The vorticity at which a superconducting ring nucleates in a non-uniform field

The linearized Ginzburg–Landau operator H = (−i∇ − A)² acts on the continuum ring 2/3 < r < 1, with ψ = 0 at r = 2/3 and ∂ψ/∂r = −½ψ at r = 1. The field is B = 4 + 4r², in the hole too, plus a line of 0.25 flux quanta at the centre, so A_φ = 0.25/r + 2r + r³. Which angular factor e^(imφ) has the lowest level E, and what is E?

Bounds are rounded outwards (lower ones down, upper ones up). Gaps come from the printed numbers.

The enclosed flux is Φ = 0.25 + 2r² + r⁴ quanta, and sector m has the potential (m − Φ)²/r². Since 433/324 ≤ Φ ≤ 3.25, any m < 1 or m > 4 has a higher potential everywhere than the nearer of those two, and can't be lowest. Put r = 2/3 + (1/3)x and call the radial function f(x). For f > 0 obeying the boundary conditions, a sector's lowest level lies within the range of Hf/f (Barta). When its numerator and denominator are expanded in x^j(1 − x)^(n − j), with n the larger degree, Hf/f is a weighted mean of the ratios of their coefficients. Numerical solutions suggest separating the sectors at 22.456.

m = 2: Hf = [−(419904 + 419904x + 104976x²)f″ − (209952 + 104976x)f′ + (46225 − 178880x + 100816x² + 126016x³ + 53128x⁴ + 14080x⁵ + 2368x⁶ + 256x⁷ + 16x⁸)f]/(46656 + 46656x + 11664x²), with f′(1) = −(1/6)f(1).
  f = x(896 − 224x − 281x² + 19x³ + 70x⁴ − 18x⁵), f′ = 896 − 448x − 843x² + 76x³ + 350x⁴ − 108x⁵,
  Hf/f = (937492736 + 712637184x − 316664729x² − 325042237x³ + 56597814x⁴ + 21890814x⁵ − 3289896x⁶ + 3758328x⁷ + 1009776x⁸ − 1232x⁹ − 87312x¹⁰ − 24400x¹¹ − 3488x¹² − 288x¹³)/(41803776 + 31352832x − 13110336x² − 14836608x³ + 874800x⁴ + 2647728x⁵ − 23328x⁶ − 209952x⁷).
The ratios are 937492736/41803776 ≈ 22.426, 12900042752/574801920 ≈ 22.443, 81359414887/3623818176 ≈ 22.451, 311348622384/13866116544 ≈ 22.454, 806477102069/35918763120 ≈ 22.453, 1492963247502/66500779680 ≈ 22.450, 2031851113614/90512570016 ≈ 22.448, 2058004206648/91679879808 ≈ 22.448, 1551063734514/69093850176 ≈ 22.449, 858914439732/38258853120 ≈ 22.450, 339598481931/15126645024 ≈ 22.450, 90762582024/4043255616 ≈ 22.448, 14694074649/654735312 ≈ 22.443, 1088273070/48498912 ≈ 22.439, all below 22.456.

m = 1: Hf = [−(419904 + 419904x + 104976x²)f″ − (209952 + 104976x)f′ + (11881 + 90688x + 209680x² + 146752x³ + 55720x⁴ + 14080x⁵ + 2368x⁶ + 256x⁷ + 16x⁸)f]/(46656 + 46656x + 11664x²).
  f = x(12 − 3x − 5x² + 2x³), f′ = 12 − 6x − 15x² + 8x³,
  Hf/f = (15259116 + 7981029x − 4848701x² − 2656926x³ − 638640x⁴ − 312600x⁵ + 1080x⁶ + 37008x⁷ + 15744x⁸ + 3408x⁹ + 432x¹⁰ + 32x¹¹)/(559872 + 419904x − 233280x² − 174960x³ + 34992x⁴ + 23328x⁵).
The ratios are 15259116/559872 ≈ 27.25, 175831305/6578496 ≈ 26.73, 914212969/34758720 ≈ 26.30, 2830605210/109000080 ≈ 25.97, 5796784476/225383472 ≈ 25.72, 8239259790/322614576 ≈ 25.54, 8285920758/326160432 ≈ 25.40, 5887604232/232871760 ≈ 25.28, 2890969056/115065360 ≈ 25.12, 931633569/37476432 ≈ 24.86, 176628681/7243344 ≈ 24.38, 14840982/629856 ≈ 23.56, all above 22.456.

m = 3: Hf = [−(419904 + 419904x + 104976x²)f″ − (209952 + 104976x)f′ + (290521 − 448448x − 8048x² + 105280x³ + 50536x⁴ + 14080x⁵ + 2368x⁶ + 256x⁷ + 16x⁸)f]/(46656 + 46656x + 11664x²).
  f = x(1404 − 351x − 305x² − 144x³ + 175x⁴ − 35x⁵), f′ = 1404 − 702x − 915x² − 576x³ + 875x⁴ − 210x⁵,
  Hf/f = (1471088412 + 1101916953x − 277481465x² − 725028512x³ + 177590711x⁴ + 14701821x⁵ − 17903928x⁶ + 6662352x⁷ + 2341848x⁸ + 270552x⁹ − 120144x¹⁰ − 40384x¹¹ − 6160x¹² − 560x¹³)/(65505024 + 49128768x − 14230080x² − 25042608x³ − 2111184x⁴ + 4852224x⁵ + 408240x⁶ − 408240x⁷).
The ratios are 1471088412/65505024 ≈ 22.45764, 20226066309/900694080 ≈ 22.45609, 127690418107/5684707008 ≈ 22.46209, 489680480103/21795362064 ≈ 22.46719, 1271915769256/56609229456 ≈ 22.46835, 2361941971434/105134677056 ≈ 22.46587, 3225026613114/143578789488 ≈ 22.46172, 3277317160782/145929330432 ≈ 22.45825, 2477971456200/110341754928 ≈ 22.45724, 1376343069993/61281769536 ≈ 22.45926, 545637064131/24290198352 ≈ 22.46326, 146137161771/6504627888 ≈ 22.46664, 23687493228/1054378944 ≈ 22.46583, 1753991496/78102144 ≈ 22.45766, all above 22.456.

m = 4: Hf = [−(419904 + 419904x + 104976x²)f″ − (209952 + 104976x)f′ + (744769 − 718016x − 116912x² + 84544x³ + 47944x⁴ + 14080x⁵ + 2368x⁶ + 256x⁷ + 16x⁸)f]/(46656 + 46656x + 11664x²).
  f = x(76 − 19x − 15x²), f′ = 76 − 38x − 45x²,
  Hf/f = (110350156 − 13502451x + 7757217x² + 19416912x³ + 3791088x⁴ − 1109016x⁵ − 806712x⁶ − 236736x⁷ − 39168x⁸ − 4144x⁹ − 240x¹⁰)/(3545856 + 2659392x − 699840x² − 921456x³ − 174960x⁴).
The ratios are 110350156/3545856 ≈ 31.12, 1089999109/38117952 ≈ 28.60, 4851992178/182798208 ≈ 26.54, 12837405132/514720656 ≈ 24.94, 22396238424/941798016 ≈ 23.78, 26970727302/1169047728 ≈ 23.07, 22745335572/995848992 ≈ 22.84, 13283076924/573950448 ≈ 23.14, 5144812524/213731136 ≈ 24.07, 1193137533/46294416 ≈ 25.77, 125616906/4408992 ≈ 28.49, all above 22.456.

So the ground state has m = 2. Polynomials fitted to flatten Hf/f about the numerical energies, checked exactly, for it and for m = 3, which lies about 0.0151 higher:
degree | E ≥ | E ≤ | m = 3 level ≥ | ≤ | E's gap/splitting | seconds
3 | 16 | 30 | 19.3 | 28.0 | 930 | 0.01
4 | 21.8 | 23.8 | 21.1 | 25.4 | 130 | 0.02
6 | 22.4433 | 22.4508 | 22.4593 | 22.4648 | 0.50 | 0.02
8 | 22.44688 | 22.44723 | 22.4614 | 22.4628 | 0.023 | 0.03
11 | 22.44704934 | 22.44704977 | 22.4621064 | 22.4621092 | 2.8e-5 | 0.04
15 | 22.44704955141 | 22.44704955152 | 22.46210777258 | 22.46210777338 | 7.3e-9 | 0.07

The candidate sectors' lowest levels are about 24.934 (m = 1), 22.4470 (m = 2), 22.4621 (m = 3) and 24.963 (m = 4).

The lowest sector as B is scaled, with the flux line fixed:
factor | m | lower | upper
0.3 | 1 | 21.9226 | 21.9227
0.55 | 1 | 22.2617 | 22.2618
0.85 | 2 | 22.1041 | 22.1042
1 | 2 | 22.4470 | 22.4471
1.1 | 3 | 22.2939 | 22.2940
So E is lower at factor 0.85 than at 0.55, although the field is stronger.